Both sides of a second-order energy for a Morse-like well

(a) A particle on the line has H = −d²/dx² + V with V = 4e^(−2x) − 6e^(−x) (ħ²/2m = 1). E₀ is its lowest energy. Put y = e^(−x) > 0, so that y′ = −y and V = 4y² − 6y. Adding εO to V, with O = y³ and small ε > 0, changes E₀ by ε⟨O⟩ − ε²χ to second order. Enclose χ.
(b) As in (a), with V = 4e^(−2x) − 8e^(−x) (which becomes 4y² − 8y).

Bounds are rounded outwards (lower ones down, upper ones up). Percentages come from the rounded numbers as printed.

(a) This is the Morse problem, with the state φ = y e^(−2y) and a gap Δ = 1 above it. Averaging over the normalized φ², ⟨yⁿ⁺¹⟩/⟨yⁿ⟩ = (n + 2)/4, so ⟨y³⟩ = 3/8 and ⟨y⁶⟩ = 315/256. Then Q = O − ⟨O⟩ = y³ − 3/8 has the variance ⟨y⁶ − 3y³/4 + 9/64⟩ = 315/256 − 9/32 + 9/64 = 279/256, and χ = (Qφ, (H − E₀)⁻¹Qφ) ≤ ⟨Q²⟩/Δ = 279/256 < 1.0899.

For any g let J = 2⟨gQ⟩ − ⟨g′²⟩, with g′ = dg/dx, and Rφ = Qφ − (H − E₀)gφ. Then ⟨R⟩ = 0 and χ − J = (Rφ, (H − E₀)⁻¹Rφ), so J ≤ χ ≤ J + ⟨R²⟩/Δ.

Take g = 3y/4, so that R = y³ − 3y² + 9y/4 − 3/8. With ⟨y⟩ = 1/2, ⟨y²⟩ = 3/8, ⟨y⁴⟩ = 15/32 and ⟨y⁵⟩ = 45/64 as well,
  ⟨gQ⟩ = ⟨3y⁴/4 − 9y/32⟩ = 45/128 − 9/64 = 27/128
  ⟨g′²⟩ = ⟨9y²/16⟩ = 27/128
  ⟨R²⟩ = ⟨y⁶ − 6y⁵ + 27y⁴/2 − 57y³/4 + 117y²/16 − 27y/16 + 9/64⟩ = 315/256 − 135/32 + 405/64 − 171/32 + 351/128 − 27/32 + 9/64 = 9/256
so χ ≥ 27/64 − 27/128 = 27/128 > 0.2109 and χ ≤ 27/128 + 9/256 = 63/256 < 0.2461.

Take g = 11y/12 − y²/12, so that R = 5y³/3 − 13y²/3 + 11y/4 − 3/8. With the same moments,
  ⟨gQ⟩ = ⟨−y⁵/12 + 11y⁴/12 + y²/32 − 11y/32⟩ = −15/256 + 55/128 + 3/256 − 11/64 = 27/128
  ⟨g′²⟩ = ⟨y⁴/36 − 11y³/36 + 121y²/144⟩ = 5/384 − 11/96 + 121/384 = 41/192
  ⟨R²⟩ = ⟨25y⁶/9 − 130y⁵/9 + 503y⁴/18 − 301y³/12 + 173y²/16 − 33y/16 + 9/64⟩ = 875/256 − 325/32 + 2515/192 − 301/32 + 519/128 − 33/32 + 9/64 = 91/768
so χ ≥ 27/64 − 41/192 = 5/24 > 0.2083 and χ ≤ 5/24 + 91/768 = 251/768 < 0.3269.

So 0.2109 ≤ χ ≤ 0.2461, a gap of 16% of χ itself. Numerically (uncertified) χ ≈ 0.21680. On the same scale the lower bounds 0.2109 and 0.2083 miss it by 2.7% and 3.9%, and the upper bounds 1.0899, 0.2461 and 0.3269 by 403%, 14% and 51%.

(b) This is the Morse problem, with the state φ = y^(3/2) e^(−2y) and a gap Δ = 2 above it. Averaging over the normalized φ², ⟨yⁿ⁺¹⟩/⟨yⁿ⟩ = (n + 3)/4, so ⟨y³⟩ = 15/16 and ⟨y⁶⟩ = 315/64. Then Q = O − ⟨O⟩ = y³ − 15/16 has the variance ⟨y⁶ − 15y³/8 + 225/256⟩ = 315/64 − 225/128 + 225/256 = 1035/256, and χ = (Qφ, (H − E₀)⁻¹Qφ) ≤ ⟨Q²⟩/Δ = 1035/512 < 2.022.

Take g = y, so that R = y³ − 4y² + 4y − 15/16. With ⟨y⟩ = 3/4, ⟨y²⟩ = 3/4, ⟨y⁴⟩ = 45/32 and ⟨y⁵⟩ = 315/128 as well,
  ⟨gQ⟩ = ⟨y⁴ − 15y/16⟩ = 45/32 − 45/64 = 45/64
  ⟨g′²⟩ = ⟨y²⟩ = 3/4
  ⟨R²⟩ = ⟨y⁶ − 8y⁵ + 24y⁴ − 271y³/8 + 47y²/2 − 15y/2 + 225/256⟩ = 315/64 − 315/16 + 135/4 − 4065/128 + 141/8 − 45/8 + 225/256 = 27/256
so χ ≥ 45/32 − 3/4 = 21/32 > 0.656 and χ ≤ 21/32 + 27/512 = 363/512 < 0.709.

Take g = y − y²/20, so that R = 7y³/5 − 9y²/2 + 4y − 15/16. With the same moments,
  ⟨gQ⟩ = ⟨−y⁵/20 + y⁴ + 3y²/64 − 15y/16⟩ = −63/512 + 45/32 + 9/256 − 45/64 = 315/512
  ⟨g′²⟩ = ⟨y⁴/100 − y³/5 + y²⟩ = 9/640 − 3/16 + 3/4 = 369/640
  ⟨R²⟩ = ⟨49y⁶/25 − 63y⁵/5 + 629y⁴/20 − 309y³/8 + 391y²/16 − 15y/2 + 225/256⟩ = 3087/320 − 3969/128 + 5661/128 − 4635/128 + 1173/64 − 45/8 + 225/256 = 303/1280
so χ ≥ 315/256 − 369/640 = 837/1280 > 0.653 and χ ≤ 837/1280 + 303/2560 = 1977/2560 < 0.773.

So 0.656 ≤ χ ≤ 0.709, a gap of 7.9% of χ itself. Numerically (uncertified) χ ≈ 0.6689. On the same scale the lower bounds 0.656 and 0.653 miss it by 1.9% and 2.4%, and the upper bounds 2.022, 0.709 and 0.773 by 202%, 6.0% and 16%.